Casimir inequalities for a spin-(2, ½, ½) Heisenberg strip with three sites, one triangle and one pentagon per cell

Each cell n ∈ ℤ has spins aₙ, bₙ and cₙ of lengths 2, ½ and ½ (ħ = 1), and

H = Σₙ [4 (aₙ·bₙ + bₙ·bₙ₊₁ + cₙ·cₙ₊₁) − aₙ·cₙ − cₙ·aₙ₊₁].

Bound the ground-state energy per cell, e, in exact rationals by adding angular momenta.

Bounds and percentage ranges are rounded outwards (lower ends down, upper ends up), but a fraction's decimal after ≈ is rounded to the nearest. The gap and percentages come from the printed bounds.

Averaged over n, let x = ⟨aₙ·bₙ⟩, y = ⟨aₙ·cₙ + cₙ·aₙ₊₁⟩/2, z = ⟨bₙ·bₙ₊₁⟩ and u = ⟨cₙ·cₙ₊₁⟩, so that e = 4x − 2y + 4z + 4u. A block here is two groups of spins, with one coupling inside each and one between them. The pairs in a group of total length A add up to [A(A + 1) − Σs(s + 1)]/2, and groups of lengths A ≥ B have a scalar product in [−B(A + 1), AB]. A block's lowest level, averaged over its images under the lattice's symmetries, is a linear inequality on the means, and a linear program combines these.

Single bonds give x ≥ −3/2, y ≤ 1, z ≥ −3/4 and u ≥ −3/4, so e ≥ −6 − 2 − 3 − 3 = −14.

Blocks of three spins:
- b₂·(b₁ + a₂) ≥ −½×(5/2 + 1), so x + z ≥ −7/4 (the last optimum had −9/4).
- With c₁ + c₂ of length 0 or 1, −a₂·(c₁ + c₂) + 2 c₁·c₂ is at least 0 − 3/2 = −3/2 or −2 + 1/2 = −3/2, so −y + u ≥ −3/4 (was −7/4).
- c₂·(c₁ + c₃) ≥ −½×(1 + 1), so u ≥ −1/2 (was −3/4).
Then e = 4(x + z) + 2(−y + u) + 2u ≥ −7 − 3/2 − 1 = −19/2 = −9.5. An optimal point is x = −3/2, y = 1/4, z = −1/4, u = −1/2. Such blocks of four, five or six gain nothing in x, y, z and u alone.

Bring in the uncoupled p = ⟨bₙ·cₙ + cₙ·bₙ₊₁⟩/2, q = ⟨aₙ·bₙ₊₁ + bₙ·aₙ₊₁⟩/2, r = ⟨bₙ·cₙ₊₁ + cₙ·bₙ₊₂⟩/2 and t = ⟨cₙ·cₙ₊₂⟩, which must cancel in the end:
- With b₁ + c₁ + c₂ and a₂ + b₂ of lengths (½, 3/2), (½, 5/2), (3/2, 3/2) or (3/2, 5/2), −5 (a₂ + b₂)·(b₁ + c₁ + c₂) + 5 (b₁·c₁ + b₁·c₂ + c₁·c₂) + 3 a₂·b₂ is at least −15/4 − 15/4 − 9/2 = −12, −25/4 − 15/4 + 3 = −7, −45/4 + 15/4 − 9/2 = −12 or −75/4 + 15/4 + 3 = −12, so 3x − 10y − 5z + 5u − 5p − 5q + 5r ≥ −12.
- With c₁ + c₂ and a₂ + b₂ of lengths (0, 3/2), (0, 5/2), (1, 3/2) or (1, 5/2), −10 (c₁ + c₂)·(a₂ + b₂) + 15 c₁·c₂ + 4 a₂·b₂ is at least 0 − 45/4 − 6 = −69/4, 0 − 45/4 + 4 = −29/4, −15 + 15/4 − 6 = −69/4 or −25 + 15/4 + 4 = −69/4, so 4x − 20y + 15u − 20p ≥ −69/4.
- b₂·(b₁ + a₂ + b₃) ≥ −½×(3 + 1), so x + 2z ≥ −2.
- With b₁ + a₂ of length 3/2 or 5/2, 5 b₂·(b₁ + a₂) + b₁·a₂ is at least −25/4 − 3/2 = −31/4 or −35/4 + 1 = −31/4, so 5x + 5z + q ≥ −31/4.
- With b₁ + c₁ + c₂ of length ½ or 3/2, −3 a₂·(b₁ + c₁ + c₂) + 4 (b₁·c₁ + b₁·c₂ + c₁·c₂) is at least −3 − 3 = −6 or −9 + 3 = −6, so −6y + 4u + 4p − 3q + 4r ≥ −6.
- (c₁ + c₂ + c₃)² ≥ 3/4 (spin ½ or more) puts its three pairs' sum at or above (3/4 − 3×3/4)/2, so 2u + t ≥ −3/4.
- With c₁ + b₂ of length 0 or 1, −2 c₃·(c₁ + b₂) + c₁·b₂ is at least 0 − 3/4 = −3/4 or −1 + 1/4 = −3/4, so p − 2r − 2t ≥ −3/4.
Then e = (44/965)(3x − 10y − 5z + 5u − 5p − 5q + 5r) + (69/1930)(4x − 20y + 15u − 20p) + (98/193)(x + 2z) + (124/193)(5x + 5z + q) + (80/579)(−6y + 4u + 4p − 3q + 4r) + (433/386)u + (452/579)(2u + t) + (226/579)(p − 2r − 2t) ≥ −528/965 − 4761/7720 − 196/193 − 961/193 − 160/193 − 433/772 − 113/193 − 113/386 = −14555/1544 ≈ −9.4268. An optimal point is x = −1143/772, y = 719/3088, z = −401/1544, u = −1/2, p = −8/193, q = 1469/1544, r = 161/1544, t = 1/4.

All two-group blocks of up to six among seven consecutive spins (ordered a₁, b₁, c₁, a₂, …), with 13 unknowns, give e ≥ −9.4115 from 9 inequalities, a separate certificate that is not printed. The uncoupled p, q, r and t were picked with hindsight, by trying subsets of the means in this program's certificate.

From above, take products of blocks in which two groups at full length are coupled to their least total spin. The projection theorem gives the moments, and a bond between blocks has their product. Periods of 1, 2 and 3 cells were searched.
- Single spins, repeated every two cells: point a₁, b₂, c₂ up and b₁, c₁, a₂ down. Then x = −1, y = (2×1 − 2×1)/4 = 0, z = −1/4 and u = −1/4, so e ≤ −6.
- Pairs, repeated every two cells: couple a₁ with b₁ to total spin 3/2, pointing up, so that ⟨a₁·b₁⟩ = −3/2, ⟨aᶻ₁⟩ = 9/5 and ⟨bᶻ₁⟩ = −3/10; likewise a₂ with b₂, pointing down; couple c₁ with c₂ to a singlet, so that ⟨c₁·c₂⟩ = −3/4. Then x = −3/2, y = 0, z = −9/100 and u = (−3/4 + 0)/2 = −3/8, so e ≤ −393/50 = −7.86.
- Up to five spins: nothing lower was found.

Numerically, locally translation-invariant density matrices on 8 spins certify e ≥ −8.858 (0.6 s for the best cluster tried), and a matrix-product state of bond dimension 32 certifies e ≤ −8.518 (4 s). The gap between the rational bounds −9.4115 (from all two-group blocks) and −393/50 is 1.55, about 18% of |e| ≈ 8.518. By the numerical bounds, the rational lower bound's own error is 35 to 58% of that gap.

The matrix-product state has x = −1.4493, y = 0.0845, z = −0.2138, u = −0.4244, p = −0.0192, q = 0.8021, r = 0.0341 and t = 0.1658 (uncertified). Its excess over −14555/1544, which includes its own error, is the sum of each inequality's slack times its multiplier:

inequality | slack | multiplier | product
3x − 10y − 5z + 5u − 5p − 5q + 5r ≥ −12 | 2.0101 | 44/965 | 0.0917
4x − 20y + 15u − 20p ≥ −69/4 | 3.7808 | 69/1930 | 0.1352
x + 2z ≥ −2 | 0.1231 | 98/193 | 0.0625
5x + 5z + q ≥ −31/4 | 0.2366 | 124/193 | 0.1520
−6y + 4u + 4p − 3q + 4r ≥ −6 | 1.4487 | 80/579 | 0.2002
u ≥ −1/2 | 0.0756 | 433/386 | 0.0848
2u + t ≥ −3/4 | 0.0670 | 452/579 | 0.0523
p − 2r − 2t ≥ −3/4 | 0.3310 | 226/579 | 0.1292

These products, from the rounded means, add up to 0.9079.

With coupling J on the x, z and u bonds, e = Jx − 2y + Jz + Ju. Leaving out the uncoupled pairs, the inequalities above give:

J | optimal x, y, z, u | e ≥
0 to 2 | −3/2, 1, −1/4, 1/4 | −2 − (3/2)J
2 to 8 | −3/2, 1/4, −1/4, −1/2 | −1/2 − (9/4)J